The best shape of cluster for the spinless t–V model on the honeycomb lattice with second-neighbour bonds at n = 1/2

Spinless fermions move on an infinite two-dimensional lattice with sites A and B in each cell. Each cell's bonds, with the far end's cell offset in brackets, are of two types:
  α (first neighbours): A–B, B–A(1,0), B–A(0,1), with t = 1, V = 1.5
  β (second neighbours): A–A(1,0), B–B(1,0), A–A(0,1), B–B(0,1), A–A(1,−1), B–B(1,−1), with t = −0.5, V = 0.75
Each site has nine bonds.

  H = Σ_bonds [−t T_ij + V q_i q_j],

with T_ij = c†_i c_j + h.c. and q_i = n_i − ½. There are n = 1/2 fermions per site, or 1 per cell, and e is the ground-state energy per site.

Which of these clusters of seven sites gives the highest lower bound on e? Sites are named by position, so B10 is site B of cell (1,0).
  (a) A01 B01 B02 B10 B11 B21 B30
  (b) A00 B00 B01 B10 B11 A12 B21
  (c) A02 B02 A03 A11 B11 A20 B20
  (d) A01 B01 A02 B02 B10 B11 B12
  (e) A01 B01 A10 B10 A11 A12 A21
  (f) A01 B01 A02 B02 A03 A10 A11
  (g) A00 B00 A01 B01 A02 A10 A11
  (h) A01 B01 A02 B02 B10 A11 B11
  (i) A00 B00 A01 B01 A10 B10 A11

Bounds are rounded outwards (lower ones down, upper ones up). Gaps come from the printed numbers.

Averaging a ground state over the lattice's symmetries keeps its energy and gives equivalent terms equal means. All sites are equivalent. So if a cluster operator h has the same total coefficient, for each type of term, as one cell of H − μ Σ q_i, then 2e = ⟨h⟩, which is at least the lowest level λ of h over all sectors of particle number. Each bound has its own best μ, and a cluster's means refer to a mixture of the lowest states of h with the right density. A cell has three α bonds and six β bonds, so with the sites numbered as listed, equal weights are:
cluster | bonds | shape | weight of a bond (α, β) | of a site
(a) | α 12, β 23 24 25 35 45 56 67 | two triangles, three dangling sites | 3, 6/7 | 2/7
(b) | α 12 56, β 23 24 34 35 45 57 | two triangles, three dangling sites | 3/2, 1 | 2/7
(c) | α 12 23 45 67, β 13 14 25 46 57 | triangle, two 4-rings | 3/4, 6/5 | 2/7
(d) | α 12 23 34, β 13 24 25 26 46 47 56 67 | five triangles | 1, 3/4 | 2/7
(e) | α 12 25 34 45, β 13 15 24 35 56 57 67 | five triangles | 3/4, 6/7 | 2/7
(f) | α 12 23 27 34 45, β 13 16 17 24 35 37 67 | seven triangles | 3/5, 6/7 | 2/7
(g) | α 12 23 26 34 45 47, β 13 16 24 35 36 37 57 67 | ten triangles | 1/2, 3/4 | 2/7
(h) | α 12 23 26 34 56 67, β 13 16 24 25 27 36 47 57 | ten triangles | 1/2, 3/4 | 2/7
(i) | α 12 23 25 34 47 56 67, β 13 15 24 26 35 37 46 57 | eleven triangles | 3/7, 3/4 | 2/7

Upper bounds come from trial states. Uncorrelated sites, filled at random, have energy 0. A Hartree–Fock state with about equal densities on all sites gives e ≤ −0.9426. Separate strips holding 22/27 of the bonds, in matrix-product states of bond dimension 50, give e ≤ −0.8969. A gap is the distance from a lower bound to −0.9426, relative to the energy 0.9426 gained over the uncorrelated sites.

Each bound is at its best μ. N lists the particle numbers in one optimal mixture, with uncertified probabilities.
cluster | equal weights | optimized weights | gap | N | seconds
(a) | −2.8169 | −2.2653 | 140% | 1 (0.04), 2 (0.22), 3 (0.23), 4 (0.25), 5 (0.22), 6 (0.04) | 0.2
(b) | −2.5195 | −2.2704 | 141% | 2 (0.19), 3 (0.28), 4 (0.36), 5 (0.17) | 0.2
(c) | −1.9291 | −1.7740 | 88% | 3 (0.50), 4 (0.50) | 0.1
(d) | −1.9027 | −1.5449 | 64% | 2 (0.07), 3 (0.36), 4 (0.57) | 0.2
(e) | −1.7021 | −1.3603 | 44% | 2 (0.06), 3 (0.46), 4 (0.41), 5 (0.07) | 0.2
(f) | −1.4853 | −1.2731 | 35% | 3 (0.50), 4 (0.50) | 0.3
(g) | −1.3382 | −1.2290 | 30% | 3 (0.50), 4 (0.50) | 0.2
(h) | −1.3827 | −1.2069 | 28% | 3 (0.50), 4 (0.50) | 0.3
(i) | −1.2881 | −1.1988 | 27% | 3 (0.50), 4 (0.50) | 0.2

Cluster (i) is best either way. Here a cluster with more bonds always gives the better optimized bound. Reweighting helps (a) most, by 0.5516.

The weights of (b), at μ = 0.06, round to
  h = −3 T_56 + 1.93(T_35 + T_45)/2 + 1.07 T_57 + 4.5 q_5 q_6 + 0.39 q_3 q_4 + 3.67(q_3 q_5 + q_4 q_5)/2 + 0.44 q_5 q_7 + 0.01(q_3 + q_4)/2 − 0.06 q_5 − 0.07 q_6.
With 0, 1, 2, … fermions the lowest levels are about 2.31, −4.539, −4.542, −4.547, −4.547, −4.547, −4.540, 2.19. The proved minimum gives e ≥ −4.5470/2 = −2.2735. A separate certificate, not shown, has less rounded coefficients, and its own minimum over all particle numbers gives −2.2704.

The weights of (h), at μ = −0.82, round to
  h = −0.5 T_12 − 0.52 T_23 − 0.65 T_26 − 0.22 T_34 − 0.45 T_56 − 0.66 T_67 + 0.17 T_13 + 0.42 T_16 + 0.22 T_24 + 0.56 T_25 + 0.58 T_27 + 0.59 T_36 + 0.24 T_47 + 0.22 T_57 + 0.78 q_1 q_2 + 0.97 q_2 q_3 + 1.68 q_2 q_6 + 0.21 q_3 q_4 + 0.4 q_5 q_6 + 0.46 q_6 q_7 + 0.47 q_1 q_3 + 0.43 q_1 q_6 + 0.54 q_2 q_4 + 0.78 q_2 q_5 + 1.06 q_2 q_7 + 0.45 q_3 q_6 + 0.26 q_4 q_7 + 0.51 q_5 q_7 + 0.06 q_1 + 0.78 q_2 + 0.06 q_3 − 0.01 q_4 + 0.1 q_5 + 0.5 q_6 + 0.15 q_7.
The levels are about 1.43, −1.28, −2.24, −2.416, −2.422, −2.27, −1.50, 3.07. The proved minimum gives e ≥ −2.4220/2 = −1.2110. A separate certificate with less rounded coefficients gives −1.2069.

For (i), at μ = −0.72, h is the sum over rows of the coefficient times the average of the operators.
operators | equal share | mean at equal shares (uncertified) | optimized coefficient, rounded
T_ij on α bonds, total −3:
  T_12 | 1/7 | 0.54 | −0.25
  T_23, T_25 | 2/7 | 0.26 | −1.17
  T_34, T_56 | 2/7 | 0.60 | −0.87
  T_47, T_67 | 2/7 | 0.41 | −0.71
T_ij on β bonds, total 3:
  T_13, T_15 | 1/4 | −0.45 | 0.37
  T_24, T_26 | 1/4 | −0.27 | 0.86
  T_35 | 1/8 | 0.06 | 0.61
  T_37, T_57 | 1/4 | −0.32 | 0.76
  T_46 | 1/8 | −0.17 | 0.4
q_i q_j on α bonds, total 4.5:
  q_1 q_2 | 1/7 | −0.08 | 0.75
  q_2 q_3, q_2 q_5 | 2/7 | −0.02 | 2.1
  q_3 q_4, q_5 q_6 | 2/7 | −0.10 | 1.05
  q_4 q_7, q_6 q_7 | 2/7 | −0.06 | 0.6
q_i q_j on β bonds, total 4.5:
  q_1 q_3, q_1 q_5 | 1/4 | −0.07 | 1.47
  q_2 q_4, q_2 q_6 | 1/4 | −0.03 | 1.01
  q_3 q_5 | 1/8 | −0.002 | 0.83
  q_3 q_7, q_5 q_7 | 1/4 | −0.04 | 0.96
  q_4 q_6 | 1/8 | −0.03 | 0.23
q_i, total 1.44:
  q_1 | 1/7 | −0.01 | 0.17
  q_2 | 1/7 | 0.08 | 0.39
  q_3, q_5 | 2/7 | −0.005 | 0.62
  q_4, q_6 | 2/7 | −0.05 | 0.15
  q_7 | 1/7 | 0.04 | 0.11
The levels are about 1.53, −0.74, −2.14, −2.403, −2.402, −1.85, −0.78, 2.97. The proved minimum gives e ≥ −2.4031/2 ≥ −1.2016. A separate certificate with less rounded coefficients gives −1.1988. Equal weights let ⟨T_35⟩ exceed ⟨T_13⟩ by 0.51, and the optimum brings both to about −0.29.

The gap 0.2562 of (i) splits among the terms of H by the difference of their uncertified means:
term | coefficient per site | mean in the bound | in the best trial state | part of the gap
T_ij on α bonds | −1.5 | 0.3593 | 0.5158 | −0.235
T_ij on β bonds | 1.5 | −0.2871 | −0.0128 | 0.411
q_i q_j on α bonds | 2.25 | −0.0575 | −0.0665 | −0.020
q_i q_j on β bonds | 2.25 | −0.0443 | −0.00004 | 0.100

Two shapes can share H, each adding its own λ. Pairing (i) with (a), (b), (c), (d), (e), (f), (g) or (h) gains nothing at this precision.

Result: −1.1988 ≤ e ≤ −0.9426, a gap of 27%. The lower bound comes from the separate certificate for cluster (i).

With V tripled, the optimized bounds become (a) −3.5611, (b) −3.5664, (c) −2.5499, (d) −2.1637, (e) −1.9770, (f) −1.9005, (g) −1.7950, (h) −1.7267 and (i) −1.7477, so now (h) is best.